Raising a lower bound a few operators at a time: 6 electrons in 5 orbitals of metaboric acid with its O1–B bond stretched to 1.70 Å

Metaboric acid (BHO₂, SMILES OB=O, with its heavy atoms numbered from the left), with its O1–B bond stretched from 1.30 to 1.70 Å. Bond lengths in Å: B–O3 1.20. We keep 6 electrons in 5 localized RHF/6-31G* orbitals, and freeze the other 16. Filled in the mean field: 1 = sp(O1), 2 = σ(O1–B), 3 = π(B–O3). Empty: 4 = σ*(O1–B), 5 = π*(B–O3).

Let a_p and b_p remove an up and a down electron from orbital p, and E_pq = a_p†a_q + b_p†b_q. Then H = Σ h_pq E_pq + ½ Σ (pq|rs) (E_pq E_rs − δ_qr E_ps) is defined by these rounded integrals, with h_pq = h_qp and (pq|rs) = (qp|rs) = (rs|pq). Any others are set to zero. That can drop small repulsion integrals, apart from their mean field, which we add to h. With that and the rounding, this H is only a model of the active space. Energies are in millihartree.
h11 = −3153, h22 = −3125, h33 = −2066, h44 = −2291, h55 = −1808, h12 = −305, h13 = −17, h14 = −80, h15 = 105, h23 = −17, h24 = −343, h25 = −3, h34 = −3, h35 = −43, h45 = 49
(11|11) = 877, (11|22) = 567, (11|33) = 191, (11|44) = 501, (11|55) = 270, (22|22) = 717, (22|33) = 255, (22|44) = 610, (22|55) = 361, (33|33) = 644, (33|44) = 294, (33|55) = 468, (44|44) = 581, (44|55) = 399, (55|55) = 477
(12|12) = 40, (14|14) = 37, (15|15) = 13, (23|23) = 3, (24|24) = 167, (25|25) = 19, (34|34) = 6, (35|35) = 115, (45|45) = 40
(11|12) = 30, (11|13) = −2, (11|14) = −19, (11|15) = −79, (11|23) = 6, (11|24) = 179, (11|25) = −2, (11|34) = 2, (11|35) = 35, (11|45) = −26, (22|12) = 45, (22|13) = 5, (22|14) = 41, (22|15) = −26, (22|23) = 3, (22|24) = 115, (22|25) = −4, (22|34) = 7, (22|35) = 56, (22|45) = −18, (33|12) = 2, (33|13) = −9, (33|14) = 19, (33|15) = 18, (33|24) = −52, (33|25) = 2, (33|34) = −12, (33|35) = −131, (33|45) = 11, (44|12) = 25, (44|13) = 5, (44|14) = 34, (44|15) = −16, (44|24) = 45, (44|25) = −3, (44|34) = 8, (44|35) = 60, (44|45) = −9, (55|12) = 8, (55|14) = 26, (55|15) = 15, (55|23) = 2, (55|24) = −67, (55|25) = 9, (55|34) = −4, (55|35) = −2, (55|45) = −5
(12|14) = 30, (12|15) = −6, (12|23) = 3, (12|24) = 22, (12|25) = 4, (12|34) = −3, (12|35) = 2, (12|45) = −15, (13|24) = −3, (13|35) = 8, (14|15) = 3, (14|24) = −5, (14|25) = −6, (14|34) = 2, (14|35) = 5, (15|23) = −2, (15|24) = −32, (15|45) = 7, (23|24) = 3, (23|25) = 6, (23|34) = −4, (23|45) = −10, (24|25) = −6, (24|35) = −15, (24|45) = −10, (25|34) = −9, (25|35) = 2, (25|45) = −25, (34|35) = 9, (34|45) = 13, (35|45) = −7

E₀ is the lowest energy of this finite-basis H for 6 electrons with total spin 0. ⟨H⟩ is linear in the moments γ_pq = ⟨E_pq⟩ and Γ(pq|rs) = ⟨E_pq E_rs⟩ − δ_qr γ_ps, the spin-free one- and two-electron reduced density matrices (RDMs). As H is real, we can take the state to be real, with γ_pq = γ_qp and Γ(pq|rs) = Γ(rs|pq) = Γ(qp|sr). Minimizing ⟨H⟩ over all values of the moments that meet a chosen set of necessary conditions is a semidefinite program, and gives a lower bound (the variational 2-RDM method, or bootstrap).

Our operators are the excitations E_pq, the triplet excitations M_pq = √6 b_p†a_q, the singlet pairs S_pq = b_q a_p + b_p a_q, the triplet pairs T_pq = √6 a_q a_p, the hole pairs S† and T†, and c_p = √2 a_p and c†. The square roots only clear fractions. Averaging a state over all directions of its spin leaves γ and Γ unchanged, so we always do so, for trial states too. Then γ and Γ determine the averages of our operators' products. Normal ordering gives
⟨E_pq†E_rs⟩ = δ_pr γ_qs + Γ(qp|rs)
⟨M_pq†M_rs⟩ = 3δ_pr γ_qs − Γ(qp|rs) − 2Γ(qs|rp)
⟨S_pq†S_rs⟩ = Γ(pr|qs) + Γ(ps|qr)
⟨T_pq†T_rs⟩ = Γ(pr|qs) − Γ(ps|qr)
⟨c_p†c_q⟩ = γ_pq
For holes, replace γ_pq by 2δ_pq − γ_pq, and add 2δ_pq w_rs + 2δ_rs w_pq − δ_ps w_rq − δ_rq w_ps to each Γ(pq|rs), where w = δ − γ.

The N-representability conditions that we impose are:
- Sum rules, two for the number of electrons and one for the total spin: Σ γ_pp = 6, Σ_r Γ(pq|rr) = 5γ_pq and Σ_r Γ(pr|rq) = −γ_pq.
- Box bounds: 0 ≤ γ_pp ≤ 2, 0 ≤ Γ(pp|qq) ≤ 4, and any other γ is within ±1 and Γ within ±2.
- ⟨A†A⟩ ≥ 0 for each single operator A above.
- The square O†O has ⟨O†O⟩ ≥ 0 for every real combination O of the operators in a chosen basis, so that their moment matrix ⟨A†B⟩ is positive semidefinite. It has a block for each type of operator, and the constant 1 counts as type E. Complete blocks give the P (S, T), Q (S†, T†) and G (E, M) conditions.

This H is small enough to diagonalize, so we do that first. To make a trial state, we take the main kets of the exact lowest state, and optimize and round their amplitudes. This trial state, which we don't normalize, gives an upper bound. In its kets, pq creates the singlet pair a_p†b_q† + a_q†b_p†, and pp creates a_p†b_p†.
ψ = 500|11 22 33⟩ − 61|11 33 44⟩ − 58|11 22 55⟩ − 13|12 33 44⟩ − 12|22 33 44⟩ + 11|11 22 35⟩ + 7|11 44 55⟩ + 7|15 24 33⟩ − 6|11 23 45⟩ − 6|11 24 33⟩ − 5|11 22 45⟩ + 5|15 22 33⟩ − 4|11 33 55⟩ + 4|14 22 33⟩ − 3|12 33 45⟩ − 2|14 22 35⟩ + 2|15 33 44⟩ − 2|22 33 45⟩ − 2|22 33 55⟩ + |12 44 55⟩
Its energy is U ≈ −10522.026, and its correlation energy, counted from its first ket, is 38. The orbitals hold 2.00, 1.97, 1.97, 0.04 and 0.03 electrons, each rounded separately. By the gap we mean U minus the lower bound, and by a gain or loss a rise or fall of the lower bound. We also solve with complete blocks beforehand, and use that bound and E₀ to judge our progress and decide when to stop.

We start with the operators that come nearest to annihilating ψ, those whose ⟨A†A⟩ in ψ is under 0.1 times its average over all states with this number and spin:
Block E: all but the constant, E11, E22, E33, E41, E42, E43, E51, E52 and E53
Block M: all but M41, M42, M43, M51, M52 and M53
Block S: all but S11, S12, S13, S22, S23 and S33
Block S†: all but S44†, S45† and S55†
Block T: all but T12, T13 and T23
Block T†: all but T25†, T34† and T45†
Block c: c4, c5
Block c†: c1†, c2†, c3†
The bound is then −11586.

At each step we look for single operators or small groups that would rule out the current minimizer, and shortlist them, mainly by cheap estimates that use ψ. We try each candidate by solving again, and keep the one that raises the bound most per operator. Those that we show or work through are picked afterwards: the winner, and a sample that favours large gains and violations. Choices are made before rounding, and ties or very near ties are broken arbitrarily. Gains, losses and computed bounds follow from the rounded gaps, so a very small gain or loss shows as zero. Moments, matrix entries, weights and other diagnostics are each rounded from unrounded values, so they can disagree in the last digits, or show as zero when small. Numbers are computed in floating point unless they are called proved. Proved bounds are rounded outwards, and the windows between them come from the printed numbers, as do percentages. By the minimizer we mean the optimal moments, taken near their analytic centre if they aren't unique.

The dual solution is a certificate: it writes ⟨H⟩ as the bound plus nonnegative terms, such as weighted squares. A term's slack is its value in ψ, so the slacks add up to the gap and show where the bound, or ψ, falls short. In a tight certificate, an operator's square can therefore have a large weight only if the operator nearly annihilates ψ. A certificate's split into squares isn't unique, so squares that we quote in different places can come from different splits.

Step 1. The gap is 1064. We try 39 candidates, and show 12.
Terms with most slack, taking at most one from each block: 167(2 + Γ(24|24)) has 294; 115(2 + Γ(35|35)) has 204; 64(2 − Γ(15|24)) has 124.
(a) The minimizer has Γ(14|15) = −2 (−0.01 in ψ; coefficient 6 in ⟨H⟩, counting every term with this moment) and Γ(14|25) = 2 (−0.02 in ψ; coefficient −12 in ⟨H⟩). For A = S45†, B = S11† and C = S12†,
⟨A†A⟩ = 2 − γ44 − γ55 + Γ(44|55) + Γ(45|54) = 2
⟨A†B⟩ = 2Γ(14|15) = −4, ⟨B†B⟩ = 4 − 4γ11 + 2Γ(11|11) = 0
⟨A†C⟩ = Γ(14|25) + Γ(15|24) = 4, ⟨B†C⟩ = −2γ12 + 2Γ(11|12) = 0, ⟨C†C⟩ = 2 − γ11 − γ22 + Γ(11|22) + Γ(12|21) = 0
So O = A + 0.8B − 0.8C has ⟨O†O⟩ = −11, against 1.8 in ψ.
Adding S45† would constrain Γ(15|24), Γ(24|35), Γ(34|35), Γ(25|34) and 6 more, whose box-bound terms have slack 124 + 59 + 36 + 36 + 83 = 338. It gains 203.
(b) The minimizer has γ14 = 1 (0.01 in ψ; coefficient −160 in ⟨H⟩), γ11 = 2 and γ44 = 0. For O = c1† + 0.4 c4†,
⟨O†O⟩ = [2 − γ11] + 0.16[2 − γ44] − 0.8γ14 = 0.00 + 0.32 − 0.80 = −0.48, against 0.31 in ψ.
Adding c4† gains 2.
(c) The minimizer has Γ(14|24) = 2 (0.05 in ψ; coefficient −10 in ⟨H⟩) and Γ(15|24) = 2 (0.07 in ψ; coefficient −64 in ⟨H⟩). For A = E14, B = E15 and C = E42,
⟨A†A⟩ = γ44 + Γ(14|41) = 0
⟨A†B⟩ = γ45 + Γ(14|51) = 0, ⟨B†B⟩ = γ55 + Γ(15|51) = 0
⟨A†C⟩ = Γ(14|24) = 2, ⟨B†C⟩ = Γ(15|24) = 2, ⟨C†C⟩ = γ22 + Γ(24|42) = 2
So O = A + B − C has ⟨O†O⟩ = −6.0, against 1.7 in ψ.
Adding E42 would constrain Γ(24|24), Γ(15|24), Γ(24|35), Γ(24|25) and Γ(14|24), whose box-bound terms have slack 294 + 124 + 59 + 24 + 19 = 520. It gains 527.
Gains from other candidates: E11 → 12; M41 → 224; M42 → 445; M52 → 272; S13 → 18; S22 → 367; S44† → 427; c2 → 2; c3 → 4.
We keep E42, which moves an electron from σ(O1–B) to σ*(O1–B). To see why E24 and E42 go together, note that E24|11 33 44⟩ = E42|11 22 33⟩. These kets have amplitudes −61 and 500 in ψ, so they cancel in E24 + 0.12 E42. Its square averages to 0.0046 in ψ, against 0.034 for E24 alone. The new certificate has E42 in the square of E24 − 0.38 E15 + 0.26 E42 − 0.18 E35 + …, with weight 321, and its cross terms with E42 supply all of the coefficient 167 of Γ(24|24) in ⟨H⟩.

Step 2. The gap is 537. We try 35 candidates, and show 12.
Slack in each block or other part of the certificate, leaving out any that rounds to zero: box bounds 503, E 15, M 6, S 2, S† 11.
Terms with most slack: 115(2 + Γ(35|35)) has 204; 37(2 + Γ(14|14)) has 72.
(a) The minimizer has Γ(15|15) = −2 (−0.01 in ψ; coefficient 13 in ⟨H⟩) and Γ(35|35) = −2 (−0.23 in ψ; coefficient 115 in ⟨H⟩). For A = S11†, B = S33† and C = S55†,
⟨A†A⟩ = 4 − 4γ11 + 2Γ(11|11) = 0.00
⟨A†B⟩ = 2Γ(13|13) = 0.00, ⟨B†B⟩ = 4 − 4γ33 + 2Γ(33|33) = 0.00
⟨A†C⟩ = 2Γ(15|15) = −4, ⟨B†C⟩ = 2Γ(35|35) = −4, ⟨C†C⟩ = 4 − 4γ55 + 2Γ(55|55) = 3.95
So O = A + B + C has ⟨O†O⟩ = −12, against 3.1 in ψ.
Adding S55† would constrain Γ(35|35), Γ(25|25), Γ(15|15) and Γ(25|35), whose box-bound terms have slack 204 + 38 + 26 + 8 = 276. It gains 287.
(b) The minimizer has Γ(25|35) = −2 (0.00 in ψ; coefficient 4 in ⟨H⟩) and Γ(34|35) = −2 (−0.02 in ψ; coefficient 18 in ⟨H⟩). For A = M25, B = M34 and C = M53,
⟨A†A⟩ = 3γ55 − 2Γ(22|55) − Γ(25|52) = 0.00
⟨A†B⟩ = −2Γ(23|45) − Γ(25|43) = 0.00, ⟨B†B⟩ = 3γ44 − 2Γ(33|44) − Γ(34|43) = 0.00
⟨A†C⟩ = −3Γ(25|35) = 6, ⟨B†C⟩ = −3Γ(34|35) = 6, ⟨C†C⟩ = 3γ33 − 2Γ(33|55) − Γ(35|53) = 5.95
So O = A + B − C has ⟨O†O⟩ = −18, against 5.8 in ψ.
Adding M53 would constrain Γ(35|35), Γ(34|35), Γ(25|34), Γ(14|35) and 2 more, whose box-bound terms have slack 204 + 36 + 36 + 20 + 12 = 308. It gains 279.
(c) The minimizer has Γ(25|35) = −2 (0.00 in ψ; coefficient 4 in ⟨H⟩), Γ(22|33) = 3.89, Γ(23|32) = −1.95 and Γ(55|55) = 0.00. For O = S55 + 0.8 S23,
⟨O†O⟩ = 2Γ(55|55) + 0.64[Γ(22|33) + Γ(23|32)] + 3.2Γ(25|35) = 0.00 + 1.24 − 6.40 = −5.16, against 1.3 in ψ.
Adding S23 would constrain Γ(25|34), Γ(25|35) and Γ(22|35), whose box-bound terms have slack 36 + 8 + 4 = 48. It gains 46.
Gains from other candidates: the constant → 8; E33 → 8; E53 → 261; M43 → 99; S11 → 110; S12 → 29; S33 → 252; T45† → 51; c1 → 3.
We keep S55†, which puts a singlet pair into π*(B–O3). Note that S33†|11 22 55⟩ = S55†|11 22 33⟩. These kets have amplitudes −58 and 500 in ψ, so they cancel in S33† + 0.12 S55†. Its square averages to 0.00090 in ψ, against 0.054 for S33† alone. The new certificate has S55† in the square of S33† + 0.17 S55† + 0.17 S22† + 0.11 S11† + …, with weight 174, and its cross terms with S55† supply all of the coefficient 115 of Γ(35|35) in ⟨H⟩.

In tables, O combines the new operators, and perhaps some already in the basis, so that its square has a negative average at the minimizer.

Step 3. The gap is 249.8. We try 34 candidates, and show 7.
Terms with most slack: 37(2 + Γ(14|14)) has 72; 18(2 + Γ(34|35)) has 36.
The off-diagonal moments that lower the minimizer's energy most, relative to ψ, are Γ(14|14) = −2 (−0.05 in ψ; coefficient 37 in ⟨H⟩), Γ(34|35) = −2 (−0.02 in ψ; coefficient 18 in ⟨H⟩), Γ(25|34) = 2 (0.02 in ψ; coefficient −18 in ⟨H⟩) and Γ(24|24) = −0.45 (−0.24 in ψ; coefficient 167 in ⟨H⟩).
The minimizer has Γ(14|34) = −2 (0.00 in ψ; coefficient 4 in ⟨H⟩), Γ(14|14) = −2 (−0.05 in ψ; coefficient 37 in ⟨H⟩), γ11 = 1.99, γ44 = 0.07, Γ(14|41) = −0.05, Γ(14|43) = 0.00 and Γ(34|43) = −0.05. For O = E14 + E34 + E41,
⟨O†O⟩ = [γ44 + Γ(14|41)] + [γ44 + Γ(34|43)] + [γ11 + Γ(14|41)] + 2Γ(14|43) + 2Γ(14|14) + 2Γ(14|34) = 0.02 + 0.02 + 1.94 + 0.00 − 4.00 − 4.00 = −6.02, against 1.9 in ψ.
Adding E41 would constrain Γ(14|14), Γ(14|25), Γ(14|35), Γ(14|15) and Γ(14|34), whose box-bound terms have slack 72 + 24 + 20 + 12 + 8 = 136. It gains 131.8.
Other candidates:
add | O | ⟨O†O⟩ | in ψ | gain
M41 | M14 + M15 − M41 | −18 | 5.6 | 113.3
M43 | M14 + M34 − M43 | −18 | 5.8 | 92.1
S11 | S44 + 0.6 S11 | −3.4 | 1.4 | 77.7
S11, S33 | S44 + 0.5 S11 + 0.5 S33 | −6.0 | 2.0 | 127.1
S12 | S45 − 0.7 S12 | −2.0 | 0.90 | 23.1
S44† | S11† + S13† + S44† | −12 | 3.7 | 106.7
We keep E41, which moves an electron from sp(O1) to σ*(O1–B). The new certificate has E41 in the square of E14 − 0.48 E24 − 0.32 E25 + 0.16 E41 + …, with weight 115, and its cross terms with E41 supply all of the coefficient 37 of Γ(14|14) in ⟨H⟩.

Step 4. The gap is 118.0. We try 26 candidates, and show 7.
Terms with most slack: 18(2 + Γ(34|35)) has 36; 18(2 − Γ(25|34)) has 36; the square of E24 − 0.42 E15 + 0.28 E42 − 0.2 E35 + … with weight 281 has 14.
(a) The minimizer has Γ(34|34) = −2 (0.00 in ψ; coefficient 6 in ⟨H⟩), Γ(25|34) = 2 (0.02 in ψ; coefficient −18 in ⟨H⟩), γ33 = 1.94, γ44 = 0.07, γ55 = 0.06, Γ(25|43) = 0.00, Γ(25|52) = −0.04 and Γ(34|43) = −0.05. For O = E25 − E34 − E43,
⟨O†O⟩ = [γ55 + Γ(25|52)] + [γ44 + Γ(34|43)] + [γ33 + Γ(34|43)] − 2Γ(25|43) − 2Γ(25|34) + 2Γ(34|34) = 0.02 + 0.02 + 1.89 + 0.00 − 4.00 − 4.00 = −6.07, against 1.9 in ψ.
Adding E43 would constrain Γ(34|35), Γ(25|34) and Γ(34|34), whose box-bound terms have slack 36 + 36 + 12 = 84. It gains 76.9.
(b) The minimizer has Γ(34|35) = −2 (−0.02 in ψ; coefficient 18 in ⟨H⟩), Γ(33|44) = 0.11, Γ(33|55) = 0.02 and Γ(35|53) = 0.00. For O = M34 − 0.6 M53,
⟨O†O⟩ = [3γ44 − 2Γ(33|44) − Γ(34|43)] + 0.36[3γ33 − 2Γ(33|55) − Γ(35|53)] + 3.6Γ(34|35) = 0.04 + 2.08 − 7.20 = −5.08, against 2.1 in ψ.
Adding M53 would constrain Γ(34|35) and Γ(25|34), whose box-bound terms have slack 36 + 36 = 72. It gains 69.4.
(c) The minimizer has Γ(33|33) = 1.93, Γ(44|55) = 0.06 and Γ(45|54) = −0.01. For O = S33† + 0.8 S45†,
⟨O†O⟩ = [4 − 4γ33 + 2Γ(33|33)] + 0.64[2 − γ44 − γ55 + Γ(44|55) + Γ(45|54)] + 3.2Γ(34|35) = 0.10 + 1.23 − 6.40 = −5.07, against 1.2 in ψ.
Adding S45† would constrain Γ(34|35) and Γ(25|34), whose box-bound terms have slack 36 + 36 = 72. It gains 75.8.
Gains from other candidates: E53 → 36.0; M42 → 43.4; M43 → 74.0; S33 → 49.5.
We keep E43, which moves an electron from π(B–O3) to σ*(O1–B). The new certificate has E43 in the square of E25 − E35 + 0.58 E12 − 0.25 E43 + …, with weight 35, and its cross terms with E43 supply all of the coefficient −18 of Γ(25|34) in ⟨H⟩.

If a square averages to −v at the minimizer, forcing it up to zero should raise the bound by about kv²/2, where k is its stiffness. A new operator often gains more than that, since it allows other squares too. One extra solve gives the stiffness of every square: 1/k = gᵀ(∇²Φ)⁻¹g, where g is the gradient of that average with respect to the independent moments, and Φ = −μ Σ log det is the interior-point solver's barrier, summed over the blocks and scalar inequalities, at the central path's point with μ = gap/200. These estimates can be a poor guide, so we leave them out at steps where box bounds account for much of the gap, and out of a step's table, or its set of worked examples, if that has an estimate far above the gap.

Step 5. The gap is 41.1. We try 26 candidates, and show 8.
Terms with most slack: the square of E24 − 0.43 E15 + 0.3 E42 − 0.27 E35 + … with weight 258 has 15; the square of S22† + 0.46 S11† + 0.45 S24† + 0.39 S33† + … with weight 81 has 7.
Off the diagonal, the energy is lowered most by Γ(24|24) = −0.45 (−0.24 in ψ; coefficient 167 in ⟨H⟩), Γ(33|35) = 0.12 (0.04 in ψ; coefficient −262 in ⟨H⟩), γ24 = 0.008 (−0.019 in ψ; coefficient −686 in ⟨H⟩) and Γ(35|35) = −0.32 (−0.23 in ψ; coefficient 115 in ⟨H⟩).
add | lowest eigenvector of the enlarged matrix | eigenvalue −v | eigenvector's square in ψ | k | kv²/2 | gain
E53 | 0.6 E35 + 0.5 E34 − 0.4 E24 + 0.2 E53 + … | −0.093 | 0.079 | 830 | 3.6 | 5.6
M42 | 0.8 M24 − 0.3 M15 − 0.2 M42 − 0.2 M35 + … | −0.31 | 0.12 | 130 | 6.2 | 11.2
S11 | 0.9 S44 + 0.2 S55 + 0.2 S25 + 0.1 S11 + … | −0.045 | 0.093 | 340 | 0.3 | 0.5
S13 | 0.8 S44 + 0.3 S25 − 0.3 S45 − 0.07 S13 + … | −0.0094 | 0.060 | 410 | <0.1 | 0.1
S22 | 0.9 S44 + 0.2 S22 + 0.2 S55 − 0.1 S45 + … | −0.21 | 0.057 | 210 | 4.6 | 5.9
S23 | 0.8 S45 − 0.5 S44 − 0.2 S55 − 0.2 S23 + … | −0.023 | 0.057 | 480 | 0.1 | 0.3
S44† | 0.8 S22† + 0.4 S11† + 0.3 S44† + 0.2 S33† + … | −0.27 | 0.089 | 290 | 11 | 20.1
T23 | 0.7 T35 + 0.5 T24 − 0.4 T25 + 0.04 T23 + … | −0.0070 | 0.036 | 380 | <0.1 | 0.0
We keep S44†, which puts a singlet pair into σ*(O1–B). Note that S22†|11 33 44⟩ = S44†|11 22 33⟩. These kets have amplitudes −61 and 500 in ψ, so they cancel in S22† + 0.12 S44†. Its square averages to 0.00053 in ψ, against 0.059 for S22† alone. The new certificate has S44† in the square of S22† + 0.37 S11† + 0.21 S24† + 0.15 S44† + …, with weight 165, and its cross terms with S44† supply 99 of the coefficient 167 of Γ(24|24) in ⟨H⟩.

Step 6. The gap is 20.98. We try 22 candidates, and show 10.
Slack by part: E 14.3, M 2.9, S† 3.4, T† 0.4.
Terms with most slack: the square of E24 − 0.99 E15 − 0.95 E35 + 0.36 E42 + … with weight 59 has 8; the square of M12 − 0.97 M54 + 0.63 M34 + 0.44 M22 + … with weight 30 has 2.4; the square of S33† + 0.48 S22† + 0.4 S11† + 0.25 S35† + … with weight 105 has 2.0.
(a) The minimizer has Γ(34|35) = −0.24 (−0.02 in ψ; coefficient 18 in ⟨H⟩), Γ(35|35) = −0.30 (−0.23 in ψ; coefficient 115 in ⟨H⟩), Γ(33|33) = 1.94, Γ(44|55) = 0.05, Γ(45|54) = −0.01, Γ(45|55) = −0.001 and Γ(55|55) = 0.03. For O = S55 + 0.9 S45 + 0.3 S33,
⟨O†O⟩ = 2Γ(55|55) + 0.81[Γ(44|55) + Γ(45|54)] + 0.18Γ(33|33) + 3.6Γ(45|55) + 1.2Γ(35|35) + 1.08Γ(34|35) = 0.060 + 0.032 + 0.349 − 0.004 − 0.360 − 0.259 = −0.182, against 0.12 in ψ.
Adding S33 would give the enlarged matrix the lowest eigenvalue −0.12, whose eigenvector's square has stiffness 360, which suggests a gain of 2.6. It gains 3.62.
(b) The minimizer has Γ(34|35) = −0.24 (−0.02 in ψ; coefficient 18 in ⟨H⟩) and Γ(24|35) = 0.20 (0.02 in ψ; coefficient −30 in ⟨H⟩). For A = S12†, B = S23†, C = S33† and D = S45†,
⟨A†A⟩ = 2 − γ11 − γ22 + Γ(11|22) + Γ(12|21) = 0.01
⟨A†B⟩ = −γ13 + Γ(12|23) + Γ(13|22) = 0.00, ⟨B†B⟩ = 2 − γ22 − γ33 + Γ(22|33) + Γ(23|32) = 0.01
⟨A†C⟩ = 2Γ(13|23) = 0.00, ⟨B†C⟩ = −2γ23 + 2Γ(23|33) = 0.01, ⟨C†C⟩ = 4 − 4γ33 + 2Γ(33|33) = 0.09
⟨A†D⟩ = Γ(14|25) + Γ(15|24) = 0.33, ⟨B†D⟩ = Γ(24|35) + Γ(25|34) = 0.32, ⟨C†D⟩ = 2Γ(34|35) = −0.49, ⟨D†D⟩ = 2 − γ44 − γ55 + Γ(44|55) + Γ(45|54) = 1.92
So O = A + B − C − 0.5D has ⟨O†O⟩ = −0.57, against 0.41 in ψ.
Adding S45† would give eigenvalue −0.22 and stiffness 170, so we expect 4.1. It gains 9.61.
Gains from other candidates: E33 → 1.53; E53 → 4.81; M41 → 0.68; M43 → 2.06; M52 → 2.96; M53 → 3.17; S23 → 0.23; T25† → 0.76.
We keep S45†, which puts a singlet pair into σ*(O1–B) and π*(B–O3).

Step 7. The gap is 11.37. We try 23 candidates, and show 7.
Terms with most slack: the square of E24 − 0.78 E15 − 0.25 E25 + 0.24 E44 + … with weight 128 has 2.8; the square of M12 − 0.76 M54 + 0.61 M22 + 0.39 M55 + … with weight 44 has 2.0.
(a) The minimizer has Γ(24|35) = 0.15 (0.02 in ψ; coefficient −30 in ⟨H⟩). For A = E24, B = E35, C = E42 and D = E53,
⟨A†A⟩ = γ44 + Γ(24|42) = 0.046
⟨A†B⟩ = Γ(24|53) = −0.021, ⟨B†B⟩ = γ55 + Γ(35|53) = 0.043
⟨A†C⟩ = Γ(24|24) = −0.276, ⟨B†C⟩ = Γ(24|35) = 0.147, ⟨C†C⟩ = γ22 + Γ(24|42) = 1.95
⟨A†D⟩ = Γ(24|35) = 0.147, ⟨B†D⟩ = Γ(35|35) = −0.273, ⟨C†D⟩ = Γ(24|53) = −0.02, ⟨D†D⟩ = γ33 + Γ(35|53) = 1.95
So O = A − B + 0.2C − 0.2D has ⟨O†O⟩ = −0.049, against 0.029 in ψ.
Adding E53 would give eigenvalue −0.045 and stiffness 1200, so we expect 1.2. It gains 1.63.
(b) The minimizer has Γ(35|55) = 0.008 (−0.005 in ψ; coefficient −4 in ⟨H⟩), Γ(35|35) = −0.27 (−0.23 in ψ; coefficient 115 in ⟨H⟩), Γ(33|35) = 0.08 (0.04 in ψ; coefficient −262 in ⟨H⟩), Γ(33|33) = 1.95, Γ(33|55) = 0.01, Γ(35|53) = 0.00 and Γ(55|55) = 0.025. For O = S55 − 0.7 S35 + 0.2 S33,
⟨O†O⟩ = 2Γ(55|55) + 0.49[Γ(33|55) + Γ(35|53)] + 0.08Γ(33|33) − 2.8Γ(35|55) + 0.8Γ(35|35) − 0.56Γ(33|35) = 0.050 + 0.005 + 0.156 − 0.022 − 0.216 − 0.045 = −0.072, against 0.021 in ψ.
Adding S33 would give eigenvalue −0.053 and stiffness 1100, so we expect 1.5. It gains 1.89.
Gains from other candidates: E51 → 1.08; E52 → 0.18; M51 → 0.03; M53 → 1.01; T45† → 0.42.
We keep S33, which takes a singlet pair from π(B–O3). Note that S55|11 22 55⟩ = S33|11 22 33⟩. These kets have amplitudes −58 and 500 in ψ, so they cancel in S55 + 0.12 S33. Its square averages to 0.00053 in ψ, against 0.053 for S55 alone. The new certificate has S33 in the square of S55 − 0.61 S35 − 0.19 S24 + 0.15 S33 + …, with weight 52, and its cross terms with S33 supply 31 of the coefficient 115 of Γ(35|35) in ⟨H⟩.

Step 8. The gap is 9.48. We try 21 candidates, and show 9.
(a) The minimizer has Γ(15|24) = 0.16 (0.07 in ψ; coefficient −64 in ⟨H⟩). For A = E24, B = E42 and C = E51,
⟨A†A⟩ = γ44 + Γ(24|42) = 0.0392
⟨A†B⟩ = Γ(24|24) = −0.255, ⟨B†B⟩ = γ22 + Γ(24|42) = 1.96
⟨A†C⟩ = Γ(15|24) = 0.161, ⟨B†C⟩ = Γ(15|42) = −0.02, ⟨C†C⟩ = γ11 + Γ(15|51) = 1.96
So O = A + 0.13B − 0.1C has ⟨O†O⟩ = −0.0061, against 0.012 in ψ.
Adding E51 would give eigenvalue −0.012 and stiffness 12000, so we expect 0.86. It gains 1.74.
(b) The minimizer has Γ(22|24) = −0.061 (−0.02 in ψ; coefficient 230 in ⟨H⟩), Γ(24|44) = −0.0015 (0.003 in ψ; coefficient 90 in ⟨H⟩), Γ(24|24) = −0.255 (−0.239 in ψ; coefficient 167 in ⟨H⟩), Γ(22|22) = 1.96, Γ(22|44) = 0.009, Γ(24|42) = −0.002 and Γ(44|44) = 0.038. For O = S24 + 0.9 S44 + 0.14 S22,
⟨O†O⟩ = [Γ(22|44) + Γ(24|42)] + 1.62Γ(44|44) + 0.0392Γ(22|22) + 3.6Γ(24|44) + 0.56Γ(22|24) + 0.504Γ(24|24) = 0.007 + 0.062 + 0.077 − 0.005 − 0.034 − 0.129 = −0.022, against 0.016 in ψ.
Adding S22 would give eigenvalue −0.024 and stiffness 1400, so we expect 0.40. It gains 0.92.
(c) The minimizer has γ55 = 0.049 (0.030 in ψ). For A = T35† and B = T34†,
⟨A†A⟩ = 6 − 3γ33 − 3γ55 + Γ(33|55) − Γ(35|53) = 0
⟨A†B⟩ = −3γ45 + Γ(33|45) − Γ(34|53) = −0.017, ⟨B†B⟩ = 6 − 3γ33 − 3γ44 + Γ(33|44) − Γ(34|43) = 0.07
So O = A + 0.2B has ⟨O†O⟩ = −0.0040, against 0.0020 in ψ.
Adding T34† would give eigenvalue −0.0068 and stiffness 3200, so we expect 0.07. It gains 0.23.
Gains from other candidates: the constant → 0.98; E33 → 0.85; E53 → 1.44; M42 → 0.91; M52 → 0.21; S11 → 0.05.
We keep E51, which moves an electron from sp(O1) to π*(B–O3).

Step 9. The gap is 7.74. We try 22 candidates, and show 8.
Slack by part: E 3.7, M 1.1, S 0.3, S† 2.1, T† 0.5.
(a) The minimizer has Γ(24|35) = 0.20 (0.02 in ψ; coefficient −30 in ⟨H⟩). For A = E24, B = E35, C = E42 and D = E53,
⟨A†A⟩ = γ44 + Γ(24|42) = 0.041
⟨A†B⟩ = Γ(24|53) = −0.030, ⟨B†B⟩ = γ55 + Γ(35|53) = 0.043
⟨A†C⟩ = Γ(24|24) = −0.26, ⟨B†C⟩ = Γ(24|35) = 0.20, ⟨C†C⟩ = γ22 + Γ(24|42) = 1.96
⟨A†D⟩ = Γ(24|35) = 0.20, ⟨B†D⟩ = Γ(35|35) = −0.26, ⟨C†D⟩ = Γ(24|53) = −0.03, ⟨D†D⟩ = γ33 + Γ(35|53) = 1.96
So O = A − B + 0.2C − 0.2D has ⟨O†O⟩ = −0.065, against 0.029 in ψ.
Adding E53 would give eigenvalue −0.051 and stiffness 1300, so we expect 1.7. It gains 1.74.
(b) The minimizer has Γ(22|24) = −0.070 (−0.02 in ψ; coefficient 230 in ⟨H⟩), Γ(24|44) = 0.0008 (0.0035 in ψ; coefficient 90 in ⟨H⟩), Γ(24|24) = −0.255 (−0.239 in ψ; coefficient 167 in ⟨H⟩), Γ(22|22) = 1.96, Γ(22|44) = 0.009, Γ(24|42) = −0.001 and Γ(44|44) = 0.037. For O = S24 + 0.9 S44 + 0.15 S22,
⟨O†O⟩ = [Γ(22|44) + Γ(24|42)] + 1.62Γ(44|44) + 0.045Γ(22|22) + 3.6Γ(24|44) + 0.6Γ(22|24) + 0.54Γ(24|24) = 0.008 + 0.060 + 0.088 + 0.003 − 0.042 − 0.138 = −0.021, against 0.018 in ψ.
Adding S22 would give eigenvalue −0.026 and stiffness 1200, so we expect 0.41. It gains 0.62.
Gains from other candidates: the constant → 0.90; M41 → 0.01; M42 → 0.52; M43 → 0.05; S13 → 0.05; T25† → 0.17.
We keep E53, which moves an electron from π(B–O3) to π*(B–O3).

Step 10. The gap is 6.00. We try 23 candidates, and show 9.
add | eigenvector | −v | in ψ | k | kv²/2 | gain
1 | 0.7 E24 − 0.5 E35 − 0.3 E14 + 0.1 + … | −0.011 | 0.0055 | 10000 | 0.61 | 0.94
E11 | 0.7 E24 − 0.5 E35 − 0.3 E14 + 0.06 E11 + … | −0.011 | 0.0058 | 9600 | 0.58 | 0.97
E22 | 0.7 E24 − 0.5 E35 − 0.3 E15 + 0.06 E22 + … | −0.012 | 0.0059 | 9300 | 0.67 | 0.99
E33 | 0.7 E24 − 0.5 E35 − 0.3 E14 + 0.05 E33 + … | −0.010 | 0.0052 | 10000 | 0.50 | 0.87
M42 | 0.7 M24 + 0.4 M55 − 0.4 M44 − 0.1 M42 + … | −0.029 | 0.017 | 640 | 0.27 | 0.58
M42, M53 | 0.7 M24 − 0.7 M35 − 0.2 M44 − 0.1 M42 + … | −0.078 | 0.019 | 190 | 0.58 | 1.13
S22 | 0.6 S44 + 0.5 S55 + 0.4 S24 + 0.1 S22 + … | −0.023 | 0.0080 | 1100 | 0.29 | 0.46
T25† | 0.7 T24† + 0.5 T14† − 0.4 T25† − 0.3 T12† + … | −0.0053 | 0.0049 | 7600 | 0.11 | 0.21
T45† | 0.8 T12† − 0.5 T24† − 0.1 T35† + 0.03 T45† + … | −0.0028 | 0.0015 | 25000 | 0.10 | 0.20
We keep E22, which counts the electrons in σ(O1–B). The sum E22 + E44 counts the electrons in σ(O1–B) and σ*(O1–B) together, and that number fluctuates much less than its parts: its variance is 0.0042 in ψ, against 0.061 for E22 alone.

Step 11. The gap is 5.01. We try 21 candidates, and show 9.
Slack by part: E 2.2, M 0.7, S 0.2, S† 1.3, T 0.1, T† 0.5.
add | eigenvector | −v | in ψ | k | kv²/2 | gain
1 | 0.5 E24 + 0.3 E22 − 0.3 E45 − 0.6 + … | −0.0033 | 0.0035 | 52000 | 0.28 | 0.70
E11 | 0.5 E35 − 0.4 E11 + 0.3 E24 + 0.3 E22 + … | −0.0034 | 0.0055 | 16000 | 0.09 | 0.24
E33 | 0.5 E24 + 0.4 E22 − 0.4 E33 − 0.3 E45 + … | −0.0094 | 0.0044 | 5300 | 0.23 | 0.91
M41 | 0.7 M14 + 0.4 M33 − 0.3 M55 − 0.021 M41 + … | −0.0016 | 0.0026 | 4300 | 0.01 | 0.04
M42 | 0.7 M24 + 0.5 M55 − 0.3 M35 − 0.1 M42 + … | −0.025 | 0.012 | 930 | 0.29 | 0.54
M42, M53 | 0.7 M35 − 0.7 M24 + 0.1 M42 − 0.1 M53 + … | −0.086 | 0.019 | 220 | 0.81 | 1.19
S22 | 0.7 S55 + 0.6 S44 + 0.3 S24 + 0.1 S22 + … | −0.019 | 0.0060 | 1200 | 0.22 | 0.30
T25† | 0.6 T24† + 0.5 T14† − 0.4 T25† − 0.3 T15† + … | −0.0042 | 0.0041 | 7000 | 0.06 | 0.12
T45† | 0.9 T12† + 0.3 T14† − 0.1 T24† + 0.019 T45† + … | −0.0017 | 0.00067 | 46000 | 0.07 | 0.16
We keep E33, which counts the electrons in π(B–O3). The sum E33 + E55 counts the electrons in π(B–O3) and π*(B–O3) together, and that number fluctuates much less than its parts: its variance is 0.0020 in ψ, against 0.054 for E33 alone. The new certificate has E33 in the square of E24 + 0.37 E22 − 0.37 E33 − 0.35 E55 + …, with weight 164.

Step 12. The gap is 4.10. We try 18 candidates, and show 6.
Off the diagonal, the energy is lowered most by γ24 = −0.013 (−0.019 in ψ; coefficient −686 in ⟨H⟩), Γ(33|35) = 0.054 (0.042 in ψ; coefficient −262 in ⟨H⟩), Γ(25|34) = 0.19 (0.02 in ψ; coefficient −18 in ⟨H⟩) and Γ(24|24) = −0.254 (−0.239 in ψ; coefficient 167 in ⟨H⟩).
add | eigenvector | −v | in ψ | k | kv²/2 | gain
E52 | 0.6 E34 − 0.5 E25 − 0.4 E14 − 0.08 E52 + … | −0.0058 | 0.015 | 8000 | 0.13 | 0.22
M42 | 0.7 M24 − 0.5 M35 − 0.4 M33 − 0.1 M42 + … | −0.027 | 0.020 | 1000 | 0.36 | 0.53
M42, M53 | 0.7 M35 − 0.7 M24 + 0.1 M42 − 0.1 M53 + … | −0.11 | 0.023 | 260 | 1.6 | 1.48
M53 | 0.8 M35 − 0.4 M24 − 0.3 M44 − 0.1 M53 + … | −0.019 | 0.020 | 1300 | 0.23 | 0.42
S22 | 0.7 S55 + 0.6 S44 + 0.3 S35 + 0.09 S22 + … | −0.015 | 0.0045 | 2100 | 0.24 | 0.25
S23 | 0.6 S45 − 0.5 S35 − 0.5 S55 − 0.08 S23 + … | −0.0025 | 0.010 | 5100 | 0.02 | 0.02
We keep M42 and M53. Note that M35|11 22 55⟩ = −M53|11 22 33⟩. These kets have amplitudes −58 and 500 in ψ, so they cancel in M35 − 0.12 M53. Its square averages to 0.0017 in ψ, against 0.081 for M35 alone. The new certificate has M53 in the square of M35 + 0.36 M55 + 0.16 M11 − 0.13 M53 + …, with weight 64, and its cross terms with M53 supply 51 of the coefficient 115 of Γ(35|35) in ⟨H⟩.

Step 13. The gap is 2.617. We try 16 candidates, and show 8.
Slack by part: E 0.93, M 0.64, S 0.20, S† 0.56, T† 0.29.
Terms with most slack: the square of E12 − 0.58 E54 + 0.49 E32 − 0.39 E25 + … with weight 59 has 0.5; the square of S22† − 0.46 S14† + 0.32 S11† + 0.17 S35† + … with weight 135 has 0.31.
add | eigenvector | −v | in ψ | k | kv²/2 | gain
E11 | 0.4 E24 − 0.4 E55 − 0.4 E33 + 0.2 E11 + … | −0.00048 | 0.0018 | 270000 | 0.031 | 0.079
E52 | 0.7 E25 − 0.4 E34 + 0.3 E12 + 0.04 E52 + … | −0.0024 | 0.0042 | 19000 | 0.055 | 0.078
M41 | 0.7 M24 − 0.4 M35 − 0.3 M14 + 0.03 M41 + … | −0.0023 | 0.0022 | 10000 | 0.026 | 0.052
M41, M43, M52 | 0.6 M35 + 0.5 M14 − 0.4 M24 + 0.3 M15 + … | −0.0040 | 0.0033 | 5000 | 0.040 | 0.185
S12 | 0.8 S55 − 0.4 S24 + 0.4 S35 − 0.02 S12 + … | −0.00059 | 0.0037 | 75000 | 0.013 | 0.024
S22 | 0.8 S55 + 0.6 S44 + 0.2 S35 + 0.1 S22 + … | −0.018 | 0.0044 | 2300 | 0.37 | 0.413
T34† | 0.9 T35† + 0.2 T14† + 0.2 T15† + 0.1 T34† + … | −0.0012 | 0.0012 | 46000 | 0.033 | 0.062
T45† | 0.9 T12† + 0.4 T24† + 0.2 T13† + 0.022 T45† + … | −0.0021 | 0.00075 | 30000 | 0.066 | 0.145
We keep S22, which takes a singlet pair from σ(O1–B).

Steps 14 to 17, showing only what we keep:
step | gap | add | O | ⟨O†O⟩ | in ψ | gain
14 | 2.204 | T45† | T12† + 0.02 T45† | −0.0012 | 0.00032 | 0.124
15 | 2.080 | T25† | T14† − 0.2 T25† − 0.01 T45† | −0.0021 | 0.00018 | 0.188
16 | 1.892 | 1 | (no short one found with round coefficients and a sizeable violation) | – | – | 0.091
17 | 1.801 | M43 | M35 − 0.12 M53 + 0.03 M42 − 0.014 M43 | −0.00050 | 0.0024 | 0.070

With 18 operators added, the bound is −10523.757 and the gap is 1.731. We stop here, because little is left to gain in this way.

To judge what completing one block would gain, we can add up kv²/2 over the negative eigenvectors that it would have at the last minimizer:
block | lowest eigenvalue | Σ kv²/2 | gain
E | −0.0012 | 0.019 | 0.044
M | −0.0030 | 0.061 | 0.136
S | −0.0044 | 0.11 | 0.137
T | 0.0032 | 0 | 0.000
T† | −0.00069 | 0.017 | 0.034
Completing every block, which gives all of P, Q and G, would leave a gap of 1.370. Adding the T1 and T2 conditions as well, ⟨O†O + OO†⟩ ≥ 0 for every cubic O, would leave 0.183.

Call an orbital full if it holds over 1.5 electrons in ψ, empty if under 0.5, and otherwise half-full. This is what the bound loses when a whole class of operators is taken out of the basis, leaving aside the constant and any linear operators:
block | takes electrons from | puts them into | operators | loss
E | full | full | 8 | 1.94
E | empty | full | 6 | 14.76
E | full | empty | 5 | 14.35
E | empty | empty | 4 | 1.88
M | full | full | 9 | 0.225
M | empty | full | 6 | 1.91
M | full | empty | 3 | 1.74
M | empty | empty | 4 | 0.402
S | empty, full | – | 6 | 0.314
S | full, full | – | 2 | 0.754
S | empty, empty | – | 3 | 0.941
S† | – | full, full | 6 | 5.89
S† | – | empty, full | 6 | 0.661
S† | – | empty, empty | 3 | 4.94
T | empty, full | – | 6 | 0.000
T | empty, empty | – | 1 | 0.000
T† | – | full, full | 3 | 0.234
T† | – | empty, full | 5 | 0.324
T† | – | empty, empty | 1 | 0.192

Every eigenstate is also stationary, with ⟨[H, E_pq]⟩ = 0, which is linear in the same moments.
This is what the most violated of these conditions would have gained at step 8, where the gap was 9.48 and our choice gained 1.74:
condition | value at the minimizer | gain
⟨[H, E14]⟩ = 0 | −4.2 | 0.01
⟨[H, E15]⟩ = 0 | −16 | 0.07
⟨[H, E24]⟩ = 0 | 36 | 0.38
⟨[H, E25]⟩ = 0 | −20 | 0.14
⟨[H, E34]⟩ = 0 | 4.9 | 0.02
Imposing them for all p and q gains 0.64 at that step, 0.031 with the final basis, and 0.000 with complete blocks.

The sum-of-squares certificate for the conditions that we chose, rounded to rational numbers and verified in exact arithmetic, proves E₀ ≥ −10523.757. These are some of its main squares:
weight | operator | slack
334 | E24 − 0.44 E55 − 0.42 E33 + 0.71 + … | 0.12
89 | S22† − 0.36 S14† + 0.17 S15† + 0.12 S44† + … | 0.11
89 | M35 + 0.25 M55 − 0.13 M15 − 0.13 M53 + … | 0.20
73 | E12 + 0.62 E55 + 0.59 E33 − 1.53 + … | 0.37
42 | S33† + 0.13 S14† + 0.12 S55† − 0.06 S13† + … | 0.01
27 | M24 − 0.64 M15 + 0.55 M55 + 0.47 M44 + … | 0.07

With the trial state, we have proved −10523.757 ≤ E₀ ≤ −10522.025, a window of 1.732, or 4.6% of ψ's correlation energy. Our earlier diagonalization gave E₀ ≈ −10522.208, so the lower bound is off by 1.549 and the upper by 0.183.